Entropy of the four-colouring problem on the medial trellis lattice

The infinite medial trellis lattice has sites A to E in each cell (x,y). The bonds are A–B, A–B(1,0), A–D(1,−1), A–E(0,−1), B–C, B–C(−1,0), C–D, C–E, D–E, D–E(−1,0) and their translates, where a bare letter means cell 0. Each site has one of the colours a, b, c, d, and δᵢⱼ is 1 for equal colours and 0 otherwise. The Boltzmann weight has a factor (1 − δᵢⱼ) for each bond. Z sums these weights on a box of N sites with free boundaries. Bound p = lim (ln Z)/N, the entropy per site.

Bounds are rounded outwards (lower ones down, upper ones up). Gaps and percentages come from the printed numbers.

Give the states a, b, c, d independent probabilities (0, 1/2, 1/2, 0) on A and C; (1/2, 0, 0, 1/2) on B; (1, 0, 0, 0) on D; (0, 0, 0, 1) on E, which breaks no exclusion. No state has an entropy above p, so p ≥ 0.4158.

Order the sites by y, then x, then letter, and write the weight as a product of one factor W per site, which depends on that site and on a few earlier ones, its shield. Summing over the last site turns its W into a number R(shield), and so on backwards, so each site multiplies Z by between min R and max R. Moving a positive factor from some sites in one W to their translates in another leaves p unchanged, and can make R more even. Each site is numbered 0, and its shield 1, 2, … is the first k of its list, but always includes those before the semicolon, with which it interacts.
A: D(1,−1), E(0,−1); A(−1,0), C(−1,0), D(2,−1), E(1,−1), E(−1,0), D(3,−1)
B: A, C(−1,0), A(−1,0); E(−1,0), D(2,−1), E(1,−1), D(3,−1), E(2,−1)
C: B; E(−1,0), A, D(2,−1), E(1,−1), D(3,−1), E(2,−1), D(−1,0)
D: C, E(−1,0); D(−1,0), E(−2,0), A, D(2,−1), E(1,−1), D(−2,0)
E: D, C; A, E(−1,0), D(2,−1), E(1,−1), D(3,−1), E(2,−1)
Shield states are listed up to permuting the colours. States that break an exclusion within the shield cannot occur, and are left out.

With nothing moved, only the sites that interact with site 0 matter.
A: With the exclusion already obeyed on 1–2, W = (1 − δ₀₁)(1 − δ₀₂), and R = 2 always.
B: W = (1 − δ₀₁)(1 − δ₀₂)(1 − δ₀₃), so R(aaa) = 3, R(aab) = R(aba) = R(abb) = 2, R(abc) = 1.
C: W = (1 − δ₀₁), and R = 3 always.
D: W = (1 − δ₀₁)(1 − δ₀₂), so R(aa) = 3, R(ab) = 2.
E: With the exclusion already obeyed on 1–2, W = (1 − δ₀₁)(1 − δ₀₂), and R = 2 always.
Hence 2 × 1 × 3 × 2 × 2 ≤ e^(5p) ≤ 2 × 3 × 3 × 3 × 2, and 0.635 ≤ p ≤ 0.937.

At k = 2, move factors from 1,2 of D to 0,2 of C.
A: With the exclusion already obeyed on 1–2, W = (1 − δ₀₁)(1 − δ₀₂), and R = 2 always.
B: W = (1 − δ₀₁)(1 − δ₀₂)(1 − δ₀₃), so R(aaa) = 3, R(aab) = R(aba) = R(abb) = 2, R(abc) = 1.
C: W = (1 − δ₀₁) · (3/2)^δ₀₂, so R(aa) = 3, R(ab) = 3/2 + 2 = 7/2.
D: W = (1 − δ₀₁)(1 − δ₀₂) · (2/3)^δ₁₂, and R = 3×2/3 = 2 always.
E: With the exclusion already obeyed on 1–2, W = (1 − δ₀₁)(1 − δ₀₂), and R = 2 always.
Hence 2 × 1 × 3 × 2 × 2 ≤ e^(5p) ≤ 2 × 3 × 7/2 × 2 × 2, and 0.635 ≤ p ≤ 0.887.

At k = 3, move factors from 2,3 of B to 0,3 of C and 1,2 of D to 0,2 of C.
A: With the exclusion already obeyed on 1–2, W = (1 − δ₀₁)(1 − δ₀₂), and R = 2 always.
B: W = (1 − δ₀₁)(1 − δ₀₂)(1 − δ₀₃) · (2/3)^δ₂₃, so R(aaa) = R(aab) = R(aba) = 3×2/3 = 2, R(abb) = 2×2/3 = 4/3, R(abc) = 1.
C: With the exclusion already obeyed on 1–3, W = (1 − δ₀₁) · (3/2)^(δ₀₂ + δ₀₃), so R(aab) = 3/2 + 2 = 7/2, R(abb) = 9/4 + 2 = 17/4, R(abc) = 2×3/2 + 1 = 4.
D: With the exclusion already obeyed on 2–3, W = (1 − δ₀₁)(1 − δ₀₂) · (2/3)^δ₁₂, and R = 3×2/3 = 2 always.
E: With the exclusion already obeyed on 1–2, W = (1 − δ₀₁)(1 − δ₀₂), and R = 2 always.
Hence 2 × 1 × 7/2 × 2 × 2 ≤ e^(5p) ≤ 2 × 2 × 17/4 × 2 × 2, and 0.666 ≤ p ≤ 0.844.

Next, arbitrary moved factors are optimized for each side separately, the lower one by a local search. The upper bound is then the Markov entropy decomposition, which replaces the entropy per site by that of a site given its shield. Gaps are relative to Δ ≈ 0.767, the midpoint of the best bounds.
k | shield states | p ≥ | p ≤ | gap/Δ | time
1 | 10 | 0.635 | 0.937 | 39% | 0.2 s
2 | 11 | 0.672 | 0.887 | 28% | 0.2 s
3 | 17 | 0.693 | 0.844 | 20% | 0.3 s
4 | 44 | 0.704 | 0.816 | 15% | 0.4 s
5 | 150 | 0.727 | 0.800 | 9.5% | 2 s
6 | 448 | 0.745 | 0.787 | 5.5% | 14 s
7 | 1,412 | 0.755 | 0.779 | 3.1% | 1 s
8 | 3,904 | 0.757 | 0.776 | 2.5% | 8 s

The Bethe approximation, 0.8109, lies 4.6% of Δ above the best upper bound. At k = 6, the upper bound is 0.937 with nothing moved, no better with one-site factors, 0.804 with pairs, 0.789 with triples and 0.787 with four-site factors, as with all factors.